⁵²Cr in the f7/2–p3/2–f5/2–p1/2 shell model with a Gaussian force, spin 6

⁵²Cr is modelled as four protons outside an inert ⁴⁸Ca core, in the finite basis of the orbits 0f7/2, 1p3/2, 0f5/2 and 1p1/2 at ε = 0, 3.5, 4.7 and 6 MeV. They interact only through the force v exp(−r₁₂²/(0.8 b)²), for oscillator orbitals of length b, with v = −32 MeV in spin singlets and 0 MeV in triplets. Bound E, the lowest of the 59 levels with spin I = 6.

Bounds are rounded outwards (lower ones down, upper ones up). Gaps come from the printed numbers, and each set of other percentages is rounded to sum to 100%, counting any unlisted rest.

Some diagonal elements of the interaction V, in MeV:
f7/2–f7/2, J = 0, 2, 4, 6: −1.53, −0.52, −0.27, −0.18
f7/2–p3/2, J = 2…5: −0.78, −0.09, −0.28, 0
f7/2–f5/2, J = 1…6: 0, −0.13, 0, −0.30, 0, −1.06
p3/2–p3/2, J = 0, 2: −1.25, −0.37
p3/2–f5/2, J = 1…4: 0, −0.13, −0.05, −0.51
f5/2–f5/2, J = 0, 2, 4: −1.15, −0.38, −0.16
Between J = 0 pairs in f7/2, p3/2, f5/2, p1/2, V ≈ [−1.53, −0.55, −1.32, −0.39; −0.55, −1.25, −0.47, −0.89; −1.32, −0.47, −1.15, −0.33; −0.39, −0.89, −0.33, −0.63].

Average over all determinants of (f7/2)⁴. Pair counts times means of the unrounded V are 6·(−0.316) for f7/2–f7/2. With Σε = 0, this centroid, taken without regard to spin, is −1.90.

H is the sum over 6 pairs of V + (ε₁ + ε₂)/3, whose lowest eigenvalues are at least −2.191 (J = 0), −0.889 (J = 2), −0.456 (J = 4) and −0.388 (J = 6). So E ≥ 6·(−2.191) ≥ −13.15. By Yang's bound one pair state holds at most 4·18/(2·20) = 9/5 pairs, so filling the multiplets gives E ≥ (9/5)·(−2.191) + (21/5)·(−0.889) ≥ −7.68.

Minimizing ⟨H⟩ over two-body density matrices that obey necessary conditions gives a lower bound. Coupled to good angular momentum, the matrix has 94 entries, with ⟨I²⟩ = 42 (which fixes the spin only on average). D, Q and G require ⟨O†O⟩ ≥ 0 for O = aa, a†a† and a†a, and T1 and T2 require ⟨O†O + OO†⟩ ≥ 0 for a†a†a† and a†a†a, in blocks labelled by the rank of O. Where a row's optimum clearly violates a block not yet imposed, one is named.
conditions | blocks, largest size | E ≥ | gap | violated eigenvalue | time
D | 7, 8 | −6.34 | 120% | G(3): −0.44 | 40 ms
DQ | 14, 8 | −6.34 | 120% | G(3): −0.44 | 60 ms
DG | 15, 13 | −3.12 | 21% | T2(3/2): −0.18 | 0.1 s
DQG | 22, 13 | −3.12 | 21% | T2(3/2): −0.18 | 0.1 s
+T1 | 31, 28 | −2.91 | 15% | T2(3/2): −0.026 | 0.3 s
+T2 | 41, 89 | −2.74 | 9.5% | – | 4 s
From above, diagonalization (124 states, 10 ms) gives −2.43. So −2.74 ≤ E ≤ −2.43 MeV, with the lower bound from the +T2 row, whose own certificate isn't printed. Gaps to that upper bound are shares of 3.25 MeV, the depth of V's lowest eigenvalue.

In the trial state, the DQG certificate's squares make up its gap of 0.69 MeV (G 90%, D 10%). Of its 8 G blocks, these matter most. Listed, from unrounded values, are the lowest eigenvalue at the DQ optimum, the MeV lost if the block is dropped, its squares' value in the trial state, and the main transitions in its leading square.
block | eigenvalue | loss | value | transitions
(3) | −0.44 | 1.0 | 0.25 | 26% f5/2→f7/2, 24% f5/2→f5/2, 17% f7/2→f7/2
(1) | −0.28 | 0.65 | 0.08 | 65% f5/2→f7/2, 9% p3/2→p3/2, 8% p1/2→p3/2
(5) | −0.11 | 0.16 | 0.27 | 69% f5/2→f7/2, 14% f7/2→f7/2, 14% p3/2→f7/2

The orbits' occupations (uncertified), and the number of pairs in the fullest J = 0 state:
optimum | f7/2 | p3/2 | f5/2 | p1/2 | pairs
DQ | 3.33 | 0.13 | 0.51 | 0.03 | 2.27
DQG | 3.89 | 0.02 | 0.08 | 0.004 | 0.97
+T1 | 3.84 | 0.04 | 0.12 | 0.01 | 0.74
+T2 | 3.90 | 0.02 | 0.07 | 0.003 | 0.66
diagonalization | 3.94 | 0.01 | 0.04 | 0.002 | 0.50

The lowest level of each of these spins, with the same H, has these two lower bounds and upper bound:
I | DQG | +T2 | E ≤
0 | −3.99 | −3.95 | −3.94
2 | −3.88 | −3.81 | −2.80
4 | −3.59 | −3.41 | −2.50
6 | −3.12 | −2.74 | −2.43
8 | −2.39 | −1.70 | −1.60
10 | −0.15 | 1.96 | 1.97
Above the I = 0 level, I = 2 lies at 0.13 to 1.15, I = 4 lies at 0.53 to 1.45 and I = 6 lies at 1.20 to 1.52 MeV, and I = 8 and 10 lie above it too. A mixture of the I = 0 and 8 trial states has the same ⟨I²⟩ as I = 6 and an energy of at most −2.57, so no further positivity condition could lift that spin's bound above that energy.